A trapped particle with a non-parabolic dispersion

(a) A particle in three dimensions has the energy K + 4r², with ħ = 1 and K = 2p² − 16/(1 + p²), where p is the size of its momentum. Enclose its lowest level, written 4E₀.
(b) As in (a), with K = 2p² − 24/(1 + p²).

Bounds are rounded outwards (lower ones down, upper ones up). Gaps and percentages come from the rounded numbers as printed.

(a) In momentum space the trap acts as the kinetic energy and K as the potential. Renaming p as r and dividing by 4 gives H = −∇² + V. Here V = r²/2 − 4/(1 + r²). The ground state has no node, so work among radial states. Here ∇²ψ = ψ″ + 2ψ′/r, with weight r². Put y = 1/(1 + r²) ∈ (0, 1], so that y′ = −2ry², r² = 1/y − 1 and V = 1/(2y) − 1/2 − 4y.

For real W(r), integrating ‖ψ′ + Wψ‖² by parts gives H = A†A + U, with A = d/dr + W and U = V + div W − W², where div W = W′ + 2W/r. As A†A ≥ 0, E₀ ≥ inf U, and a number lies under U if the difference can be written with no negative term.

With W = ary, U = 1/(2y) − 1/2 + (−a² + a − 4)y + (a² + 2a)y², and inf U is largest near a = 2.00. For W = 2ry,
  div W = 2y + 4y² and W² = 4y − 4y²
  U = 1/(2y) − 1/2 − 6y + 8y²
  y(U + 1/2) = 1/2 − 6y² + 8y³ = (y − 1/2)²(2 + 8y) ≥ 0
so E₀ ≥ −1/2 = −0.5.

With W = r(a + by), U = (1/2 − a²)/y + a² − 2ab + 3a − 1/2 + (2ab − b² + b − 4)y + (b² + 2b)y², and inf U is largest near a = 0.707 and b = 0.871. For W = r(7/10 + 13y/15),
  div W = 21/10 + 13y/15 + 26y²/15 and W² = 49/(100y) + 217/300 − 104y/225 − 169y²/225
  U = 1/(100y) + 263/300 − 601y/225 + 559y²/225
  y(U − 1/6) = 1/100 + 71y/100 − 601y²/225 + 559y³/225 = (559/225)y(y − 601/1118)² + (1/100 − 40y/5031) ≥ 0
so E₀ ≥ 1/6 > 0.166.

Upper bound. The mean energy of any trial state is at least E₀. The state ψ = y^a has ⟨yⁿ⁺¹⟩/⟨yⁿ⟩ = (4a + 2n − 3)/(2(2a + n)), and kinetic energy 3a(4a − 3)/(2(2a + 1)). So ⟨H⟩ = 3a(4a − 3)/(2(2a + 1)) + (2a − 1)/(4a − 5) − 1/2 − (4a − 3)/a, which has a minimum near a = 1.73, and a = 2 gives E₀ ≤ 3 + 1 − 1/2 − 5/2 = 1.

A more flexible state does better. Take ψ = (1 − 2y/3)φ with φ = y², so that ψ′/φ = r(4y² − 4y). Averaging over the normalized φ², ⟨yⁿ⁺¹⟩/⟨yⁿ⟩ = (2n + 5)/(2(n + 4)), so ⟨1/y⟩ = 2, ⟨y⟩ = 5/8, ⟨y²⟩ = 7/16, ⟨y³⟩ = 21/64 and ⟨y⁴⟩ = 33/128. Then
  norm = ⟨1 − 4y/3 + 4y²/9⟩ = 1 − 5/6 + 7/36 = 13/36
  kinetic = ⟨16y − 48y² + 48y³ − 16y⁴⟩ = 10 − 21 + 63/4 − 33/8 = 5/8
  potential = ⟨1/(2y) − 7/6 − 28y/9 + 46y²/9 − 16y³/9⟩ = 1 − 7/6 − 35/18 + 161/72 − 7/12 = −11/24
and E₀ ≤ (5/8 − 11/24)/(13/36) = 6/13 < 0.462.

So 0.166 ≤ E₀ ≤ 0.462, a gap of 6.9% of the zero-point energy (4.29). Numerically (uncertified) E₀ ≈ 0.2937. On the same scale the lower bounds −0.500 and 0.166 miss it by 19% and 3.0%, and the upper bounds 1.000 and 0.462 by 16% and 3.9%.

(b) Here V = r²/2 − 6/(1 + r²). Put y = 1/(1 + r²) ∈ (0, 1], so that y′ = −2ry², r² = 1/y − 1 and V = 1/(2y) − 1/2 − 6y.

With W = ary, U = 1/(2y) − 1/2 + (−a² + a − 6)y + (a² + 2a)y², and inf U is largest near a = 2.28. For W = 2ry,
  div W = 2y + 4y² and W² = 4y − 4y²
  U = 1/(2y) − 1/2 − 8y + 8y²
  y(U + 5/3) = 1/2 + 7y/6 − 8y² + 8y³ = (y − 7/12)²(4/3 + 8y) + 5/108 ≥ 0
so E₀ ≥ −5/3 > −1.67.

With W = r(a + by), U = (1/2 − a²)/y + a² − 2ab + 3a − 1/2 + (2ab − b² + b − 6)y + (b² + 2b)y², and inf U is largest near a = 0.707 and b = 1.23. For W = r(7/10 + 6y/5),
  div W = 21/10 + 6y/5 + 12y²/5 and W² = 49/(100y) + 119/100 − 6y/25 − 36y²/25
  U = 1/(100y) + 41/100 − 114y/25 + 96y²/25
  y(U + 15/16) = 1/100 + 539y/400 − 114y²/25 + 96y³/25 = (96/25)y(y − 19/32)² + (1/100 − y/160) ≥ 0
so E₀ ≥ −15/16 > −0.94.

Upper bound. The state ψ = y^a has ⟨yⁿ⁺¹⟩/⟨yⁿ⟩ = (4a + 2n − 3)/(2(2a + n)), and kinetic energy 3a(4a − 3)/(2(2a + 1)). So ⟨H⟩ = 3a(4a − 3)/(2(2a + 1)) + (2a − 1)/(4a − 5) − 1/2 − 3(4a − 3)/(2a), which has a minimum near a = 1.80, and a = 2 gives E₀ ≤ 3 + 1 − 1/2 − 15/4 = −1/4 = −0.25.

A more flexible state does better. Take ψ = (1 − 3y/4)φ with φ = y^(9/4), so that ψ′/φ = r(39y²/8 − 9y/2). Averaging over the normalized φ², ⟨yⁿ⁺¹⟩/⟨yⁿ⟩ = 2(n + 3)/(2n + 9), so ⟨1/y⟩ = 7/4, ⟨y⟩ = 2/3, ⟨y²⟩ = 16/33, ⟨y³⟩ = 160/429 and ⟨y⁴⟩ = 128/429. Then
  norm = ⟨1 − 3y/2 + 9y²/16⟩ = 1 − 1 + 3/11 = 3/11
  kinetic = ⟨81y/4 − 513y²/8 + 4329y³/64 − 1521y⁴/64⟩ = 27/2 − 342/11 + 555/22 − 78/11 = 6/11
  potential = ⟨1/(2y) − 5/4 − 159y/32 + 279y²/32 − 27y³/8⟩ = 7/8 − 5/4 − 53/16 + 93/22 − 180/143 = −1645/2288
and E₀ ≤ (6/11 − 1645/2288)/(3/11) = −397/624 < −0.63.

So −0.94 ≤ E₀ ≤ −0.63, a gap of 5.9% of the zero-point energy (5.26). Numerically (uncertified) E₀ ≈ −0.743. On the same scale the lower bounds −1.67 and −0.94 miss it by 18% and 3.7%, and the upper bounds −0.25 and −0.63 by 9.4% and 2.1%.